A rotor, row by row in Fourier space

(a) A particle on a ring has H = p² + V on 2π-periodic functions, with p = −i d/dθ and V = −10 cos θ. Enclose its lowest energy E₀.
(b) As in (a), with H = (p − 1/4)² + V.
(c) As in (a), with H = (p − 1/2)² + V.

Bounds are rounded outwards (lower ones down, upper ones up). Gaps and percentages come from the rounded numbers as printed.

(a) On e^(inθ), H has the diagonal dₙ = n², with −5 at distance 1. For weights wₙ > 0, 2|ab| ≤ ta² + b²/t with t = wₘ/wₙ on each link shows that H ≥ E if (dₙ − E)wₙ ≥ Σ|Hₙₘ|wₘ, summed over m ≠ n, in every row. Start from w = 1 and raise the weights to the least integers that work.

For E = −25/3 the weights are 2, 3, 5, 6, 5, 3, 2 at n = −3, …, 3, and by symmetry half the rows suffice:
  n = 0: (25/3)·6 = 50 ≥ 5(5 + 5) = 50
  n = 1: (28/3)·5 = 140/3 ≥ 5(6 + 3) = 45
  n = 2: (37/3)·3 = 37 ≥ 5(5 + 2) = 35
  n = 3: (52/3)·2 = 104/3 ≥ 5(3 + 1) = 20
Further out w = 1, the left side is at least 73/3 and the right at most 15. So E₀ ≥ −25/3 > −8.334.

For E = −63/8 the weights are 2, 4, 11, 22, 28, 22, 11, 4, 2 at n = −4, …, 4, and by symmetry half the rows suffice:
  n = 0: (63/8)·28 = 441/2 ≥ 5(22 + 22) = 220
  n = 1: (71/8)·22 = 781/4 ≥ 5(28 + 11) = 195
  n = 2: (95/8)·11 = 1045/8 ≥ 5(22 + 4) = 130
  n = 3: (135/8)·4 = 135/2 ≥ 5(11 + 2) = 65
  n = 4: (191/8)·2 = 191/4 ≥ 5(4 + 1) = 25
Further out w = 1, the left side is at least 263/8 and the right at most 15. So E₀ ≥ −63/8 = −7.875.

The amplitudes 1, 3, 6, 8, 6, 3, 1 from n = −3 give E₀ ≤ [9 + 36 + 36 + 36 + 36 + 9 − 10(3 + 18 + 48 + 48 + 18 + 3)]/(1 + 9 + 36 + 64 + 36 + 9 + 1) = −203/26 < −7.807.

So −7.875 ≤ E₀ ≤ −7.807, a gap of 3.1% of the zero-point energy (2.17). Numerically (uncertified) E₀ ≈ −7.8283. On the same scale the lower bounds −8.334 and −7.875 miss it by 23% and 2.2%, and the upper by 0.98%.

(b) On e^(inθ), H has the diagonal dₙ = (n − 1/4)², with −5 at distance 1.

For E = −25/3 the weights are 2, 3, 6, 8, 7, 4, 2 at n = −3, …, 3:
  n = −3: (907/48)·2 = 907/24 ≥ 5(1 + 3) = 20
  n = −2: (643/48)·3 = 643/16 ≥ 5(2 + 6) = 40
  n = −1: (475/48)·6 = 475/8 ≥ 5(3 + 8) = 55
  n = 0: (403/48)·8 = 403/6 ≥ 5(6 + 7) = 65
  n = 1: (427/48)·7 = 2989/48 ≥ 5(8 + 4) = 60
  n = 2: (547/48)·4 = 547/12 ≥ 5(7 + 2) = 45
  n = 3: (763/48)·2 = 763/24 ≥ 5(4 + 1) = 25
Further out w = 1, the left side is at least 1075/48 and the right at most 15. So E₀ ≥ −25/3 > −8.334.

For E = −63/8 the weights are 2, 7, 22, 49, 70, 62, 34, 12, 3 at n = −4, …, 4:
  n = −4: (415/16)·2 = 415/8 ≥ 5(1 + 7) = 40
  n = −3: (295/16)·7 = 2065/16 ≥ 5(2 + 22) = 120
  n = −2: (207/16)·22 = 2277/8 ≥ 5(7 + 49) = 280
  n = −1: (151/16)·49 = 7399/16 ≥ 5(22 + 70) = 460
  n = 0: (127/16)·70 = 4445/8 ≥ 5(49 + 62) = 555
  n = 1: (135/16)·62 = 4185/8 ≥ 5(70 + 34) = 520
  n = 2: (175/16)·34 = 2975/8 ≥ 5(62 + 12) = 370
  n = 3: (247/16)·12 = 741/4 ≥ 5(34 + 3) = 185
  n = 4: (351/16)·3 = 1053/16 ≥ 5(12 + 1) = 65
Further out w = 1, the left side is at least 487/16 and the right at most 20. So E₀ ≥ −63/8 = −7.875.

The amplitudes 1, 5, 11, 16, 14, 8, 3, 1 from n = −3 give E₀ ≤ [169/16 + 2025/16 + 3025/16 + 16 + 441/4 + 196 + 1089/16 + 225/16 − 10(5 + 55 + 176 + 224 + 112 + 24 + 3)]/(1 + 25 + 121 + 256 + 196 + 64 + 9 + 1) < −7.814.

So −7.875 ≤ E₀ ≤ −7.814, a gap of 2.8% of the zero-point energy (2.17). Numerically (uncertified) E₀ ≈ −7.8283. On the same scale the lower bounds −8.334 and −7.875 miss it by 23% and 2.2%, and the upper by 0.66%.

(c) On e^(inθ), H has the diagonal dₙ = (n − 1/2)², with −5 at distance 1.

For E = −25/3 the weights are 2, 4, 6, 6, 4, 2 at n = −2, …, 3, and by symmetry half the rows suffice:
  n = 1: (103/12)·6 = 103/2 ≥ 5(6 + 4) = 50
  n = 2: (127/12)·4 = 127/3 ≥ 5(6 + 2) = 40
  n = 3: (175/12)·2 = 175/6 ≥ 5(4 + 1) = 25
Further out w = 1, the left side is at least 247/12 and the right at most 15. So E₀ ≥ −25/3 > −8.334.

For E = −63/8 the weights are 3, 10, 25, 40, 40, 25, 10, 3 at n = −3, …, 4, and by symmetry half the rows suffice:
  n = 1: (65/8)·40 = 325 ≥ 5(40 + 25) = 325
  n = 2: (81/8)·25 = 2025/8 ≥ 5(40 + 10) = 250
  n = 3: (113/8)·10 = 565/4 ≥ 5(25 + 3) = 140
  n = 4: (161/8)·3 = 483/8 ≥ 5(10 + 1) = 55
Further out w = 1, the left side is at least 225/8 and the right at most 20. So E₀ ≥ −63/8 = −7.875.

The amplitudes 1, 3, 7, 11, 11, 7, 3, 1 from n = −3 give E₀ ≤ [49/4 + 225/4 + 441/4 + 121/4 + 121/4 + 441/4 + 225/4 + 49/4 − 10(3 + 21 + 77 + 121 + 77 + 21 + 3)]/(1 + 9 + 49 + 121 + 121 + 49 + 9 + 1) = −703/90 < −7.811.

So −7.875 ≤ E₀ ≤ −7.811, a gap of 2.9% of the zero-point energy (2.17). Numerically (uncertified) E₀ ≈ −7.8283. On the same scale the lower bounds −8.334 and −7.875 miss it by 23% and 2.2%, and the upper by 0.80%.